Temple's bound with a proved gap for a 12-site piece of the triangular lattice in the Hubbard model

The sites, with one orbital each, lie on a triangular grid:

 1       2   3
   4   5   6   7
     8   9  10
      11  12

The 22 nearest-neighbour bonds are 2–3, 4–5–6–7, 8–9–10, 11–12, 1–4, 2–5, 2–6, 3–6, 3–7, 4–8, 5–8, 5–9, 6–9, 6–10, 7–10, 8–11, 9–11, 9–12 and 10–12. The Hamiltonian is H = −t Σ hᵢⱼ + U Σ nᵢ↑nᵢ↓, where hᵢⱼ = Σσ (c†ᵢσ cⱼσ + h.c.) hops along a bond. Here t = −1 and U = 0.75, so energies are in units of |t|.

With six electrons and total spin 0, this finite lattice model has 15,730 multiplets, with energies E₀ ≤ E₁ ≤ …. We bound E₀ from both sides, using only products of the Hamiltonian with vectors.

Bounds are rounded outwards: lower ones (including Temple's ρ) down, and upper ones (the mean energies) up. Differences and percentages come from the printed numbers.

Temple's inequality says that a state with mean energy m and variance σ² gives E₀ ≥ m − σ²/(ρ − m), provided that m < ρ ≤ E₁. It follows from ⟨(H − E₀)(H − ρ)⟩ ≥ 0. A Ritz value for E₁ is an upper bound, so it can't serve as ρ. But the repulsion is positive, so no level Eⱼ falls as U grows, and at U = 0 all are known. The one-electron levels are −2.2294, −2.0773, −1.6609, −1.4003, −1.2751, −0.8056, 0, 0.1893, 0.7455, 1.9043, 2.3937 and 4.2158. Listing their occupations from the lowest up, the free singlets begin:

level | occupations | energy
E₀ | 222 | −11.9352
E₁ | 2211 | −11.6746
E₂ | 22101 | −11.5494
E₃ | 2202 | −11.4140
E₄ | 22011 | −11.2888
E₅ | 2121 | −11.2582
E₆ | 22002 | −11.1636
E₇ | 21201 | −11.1330
E₈ | 1221 | −11.1061
E₉ | 221001 | −11.0799
E₁₀ | 2112 | −10.9976

The free E₁ gives ρ = −11.675, but at U = 0.75 the best trial state has m = −11.328933, which is above it. So start from E₁₀ ≥ −10.998 and raise U in steps, with the start and the steps planned from the numerical low spectrum up to the final U. Eⱼ ≥ x means that at most j levels lie below x, so finding i of them in a window under x leaves at most j − i below the window, there and at all larger U. Residuals verify each value to 10⁻⁴ (0.5 s in all, without the planning).

U | known | eigenvalues found below that | conclusion
0.05 | E₁₀ ≥ −10.998 | −11.0328, −11.0569, −11.0923, −11.1179 | E₆ ≥ −11.118
0.15 | E₆ ≥ −11.118 | −11.1264, −11.1661 | E₄ ≥ −11.167
0.25 | E₄ ≥ −11.167 | −11.1838 | E₃ ≥ −11.184
0.45 | E₃ ≥ −11.184 | −11.2106 | E₂ ≥ −11.211
0.55 | E₂ ≥ −11.211 | −11.2388 | E₁ ≥ −11.239

So ρ = −11.239 is valid at U = 0.75, whereas such a chain from E₄ or E₆ is estimated to end near −11.39 or −11.28. The trial states are Lanczos vectors grown from the free ground singlet, which has Σ⟨nᵢ↑nᵢ↓⟩ = 0.0116 + 0.0183 + 0.0128 + 0.1201 + 0.1176 + 0.2640 + 0.0457 + 0.0630 + 0.1357 + 0.0417 + 0.0430 + 0.0384 = 0.9119, and so m ≈ −11.9352 + 0.75×0.9119. The tridiagonal matrix begins with −11.25, −5.45, −3.72, −3.11, 0.40 on its diagonal and 0.54, 3.22, 3.87, 4.26 beside it. Lehmann's bound is Temple's for the vector of the same Krylov space that makes it highest. Widths are shares of the 0.0776 that m gains in all.

Lanczos steps | m ≥ E₀ | σ² | ρ − m | Temple | width | Lehmann | width
0 | −11.2513 | 0.290 | 0.0123 | −34.9 | 30475% | −34.9 | 30475%
1 | −11.3009 | 0.0874 | 0.0619 | −12.72 | 1829% | −12.43 | 1455%
2 | −11.3159 | 0.03798 | 0.0769 | −11.81 | 637% | −11.64 | 418%
3 | −11.3225 | 0.0213 | 0.0835 | −11.58 | 332% | −11.47 | 190%
4 | −11.325 | 0.0122 | 0.086 | −11.47 | 187% | −11.394 | 89%
6 | −11.327 | 0.00467 | 0.088 | −11.381 | 70% | −11.348 | 27%
8 | −11.3281 | 0.00185 | 0.0891 | −11.349 | 27% | −11.3359 | 10%
10 | −11.3285 | 0.000806 | 0.0895 | −11.3376 | 12% | −11.3316 | 4.0%
12 | −11.3286 | 0.000404 | 0.0896 | −11.3332 | 5.9% | −11.3301 | 1.9%
15 | −11.32881 | 0.000240 | 0.08981 | −11.3315 | 3.5% | −11.32935 | 0.70%
20 | −11.32891 | 0.000054 | 0.08991 | −11.32952 | 0.79% | −11.32905 | 0.18%
25 | −11.328933 | 0.00000794 | 0.089933 | −11.329022 | 0.11% | −11.328957 | 0.031%

Taking E₀ ≈ −11.328933, after three steps the upper bound is off by 0.0064 and Temple's by 0.25. The inequality allows the admixed states to sit at ρ, 0.0899 above E₀, while their typical excitation energy σ²/(m − E₀) is 0.0213/0.0064 ≈ 3.3. The numerical E₁ ≈ −11.103 in place of ρ would narrow Temple's last bracket by a factor of 2.51. Temple's last bound is −11.329022, and Lehmann's best gives −11.328957 ≤ E₀ ≤ −11.328933. This singlet is nondegenerate, with the next at least 0.089933 higher.